6 to 103 fermions held together by a Gaussian well

N identical fermions move in the three-dimensional continuum at zero total momentum, with H = Σpᵢ²/2m + Σv(rᵢⱼ) over all pairs and v(r) = −4 exp(−r²). Units are ħ = m = 1. They have three spin states. Bound the bottom E of the spectrum when these hold 2 + 2 + 2, 3 + 3 + 3, 9 + 9 + 9 or 35 + 34 + 34 particles.

Bounds are rounded outwards (lower ones down, upper ones up), with each boson energy in the summary rounded up. Gaps come from the printed numbers.

Pairs. At zero total momentum H is the sum over pairs of ap² + v with a = 2/N (Hall–Post), so an even pair is above that operator's lowest even level, and an odd pair above its lowest odd one (0 if there is none). Even pairs outnumber odd ones by at most Σ(column − row) over the Young diagram whose columns are the spin populations.
Stars. H is also half the sum, over each choice of a central particle, of the others moving independently around it in ap² + v with a = 1/(N − 1) (Lévy-Leblond). They must fill its levels by Pauli's rule. Let Fₙ be the sum of the lowest n states; labels such as 1p count the levels within a partial wave. A spin state with n particles then contributes [(N − n)Fₙ + nFₙ₋₁]/2.
Upper bounds come from determinants of oscillator orbitals, the lowest being exp(−r²/2s), filled in the order x, y, z, xx, xy, xz, yy, …. With Q quanta, their internal kinetic energy is (Q + (3/2)(N − 1))/2s, and their potential energy is a sum of Talmi integrals Iₖ, the means of v in the densities r²ᵏ exp(−r²/2s). As v is concave in r², any tangent α + λr² lies above it, and that solvable problem bounds E from the same side (envelope theory).

N = 2 + 2 + 2. At a = 1/3 the even and odd levels are at least −1.208 and 0. The diagram gives 3, so at least 6 of the 15 pairs are odd, and E ≥ 9 × (−1.208) + 6 × 0 ≥ −10.88. At a = 1/5 the lowest states are at or above −1.713 (1s) and −0.514 (1p ×3), so E ≥ 6 F₂ + 3 F₁ = 6 × (−2.227) + 3 × (−1.713) ≥ −18.51. The determinant has Q = 3 and ⟨H⟩ = 5.25/s + (33/4)I₀ + (9/2)I₁ + (9/4)I₂. At s = 0.318, I₀, I₁, … ≈ −1.9115, −1.1684, −0.71420, so ⟨H⟩ ≈ 16.509 − 22.635 and E ≤ −6.12. The tangent at r = 1 has α ≈ −2.9430 and λ ≈ 1.4715, so E ≤ 15α + 10.5√(12λ) ≤ −0.02.

N = 3 + 3 + 3. At a = 2/9 the even and odd levels are at least −1.613 and −0.393. The diagram gives 0, so at least 18 of the 36 pairs are odd, and E ≥ 18 × (−1.613) + 18 × (−0.393) ≥ −36.11. At a = 1/8 the lowest states are at or above −2.123 (1s) and −1.060 (1p ×3), so E ≥ 9 F₃ + 4.5 F₂ = 9 × (−4.243) + 4.5 × (−3.183) ≥ −52.52. The determinant has Q = 6 and ⟨H⟩ = 9/s + 15I₀ + 15I₁ + 6I₂. At s = 0.217, I₀, I₁, … ≈ −2.32936, −1.62438, −1.13276, so ⟨H⟩ ≈ 41.475 − 66.103 and E ≤ −24.62. The tangent at r = 0.887 has α ≈ −3.2542 and λ ≈ 1.8213, so E ≤ 36α + 18√(18λ) ≤ −14.08.

N = 9 + 9 + 9. At a = 2/27 the even and odd levels are at least −2.511 and −1.623. The diagram gives −81, so at least 216 of the 351 pairs are odd, and E ≥ 135 × (−2.511) + 216 × (−1.623) ≥ −689.6. At a = 1/26 the lowest states are at or above −2.897 (1s), −2.215 (1p ×3), −1.638 (2s) and −1.578 (1d ×5), so E ≥ 27 F₉ + 13.5 F₈ = 27 × (−17.492) + 13.5 × (−15.914) ≥ −687.2. The determinant has Q = 39 and ⟨H⟩ = 39/s + (309/4)I₀ + (633/4)I₁ + (39/4)I₂ + (297/4)I₃ + (63/2)I₄. At s = 0.102, I₀, I₁, … ≈ −3.0278, −2.5147, −2.0887, −1.7348, −1.4408, so ⟨H⟩ ≈ 382.4 − 826.4 and E ≤ −444.0. The tangent at r = 0.73 has α ≈ −3.599 and λ ≈ 2.348, so E ≤ 351α + 78√(54λ) ≤ −384.9.

N = 35 + 34 + 34. At a = 2/103 the even and odd levels are at least −3.201 and −2.694. The diagram gives −1615, so at least 3434 of the 5253 pairs are odd, and E ≥ 1819 × (−3.201) + 3434 × (−2.694) ≥ −15074. At a = 1/102 the lowest states are at or above −3.425 (1s), −3.054 (1p ×3), −2.709 (2s), −2.694 (1d ×5), −2.370 (2p ×3), −2.344 (1f ×7), −2.057 (3s), −2.042 (2d ×5) and −2.006 (1g ×9), so E ≥ 34 F₃₅ + 86.5 F₃₄ + 34 F₃₃ = 34 × (−82.605) + 86.5 × (−80.599) + 34 × (−78.593) ≥ −12453. The determinant has Q = 307 and ⟨H⟩ = 230/s + ⟨V⟩. At s = 0.0466, ⟨H⟩ ≈ 4935.6 − 14369.5 and E ≤ −9433. The tangent at r = 0.616 has α ≈ −3.7755 and λ ≈ 2.7369, so E ≤ 5253α + 460√(206λ) ≤ −8910.

Summary. The first bound puts every pair in the even level. The gap is between the best lower bound and the upper one, relative to the size of the lower bound.
N | no Pauli rule | parity | stars | upper bound | gap
2 + 2 + 2 | −18.12 | −10.88 | −18.51 | −6.12 | 44% (parity)
3 + 3 + 3 | −58.07 | −36.11 | −52.52 | −24.62 | 32% (parity)
9 + 9 + 9 | −881.4 | −689.6 | −687.2 | −444.0 | 35% (stars)
35 + 34 + 34 | −16815 | −15074 | −12453 | −9433 | 24% (stars)
Subtracting the energy of a Gaussian state of as many bosons proves that antisymmetry costs at least −10.88 + 17.70 = 6.82 for N = 6, −36.11 + 57.53 = 21.42 for N = 9, −687.2 + 880.1 = 192.9 for N = 27 and −12453 + 16812 = 4359 for N = 103.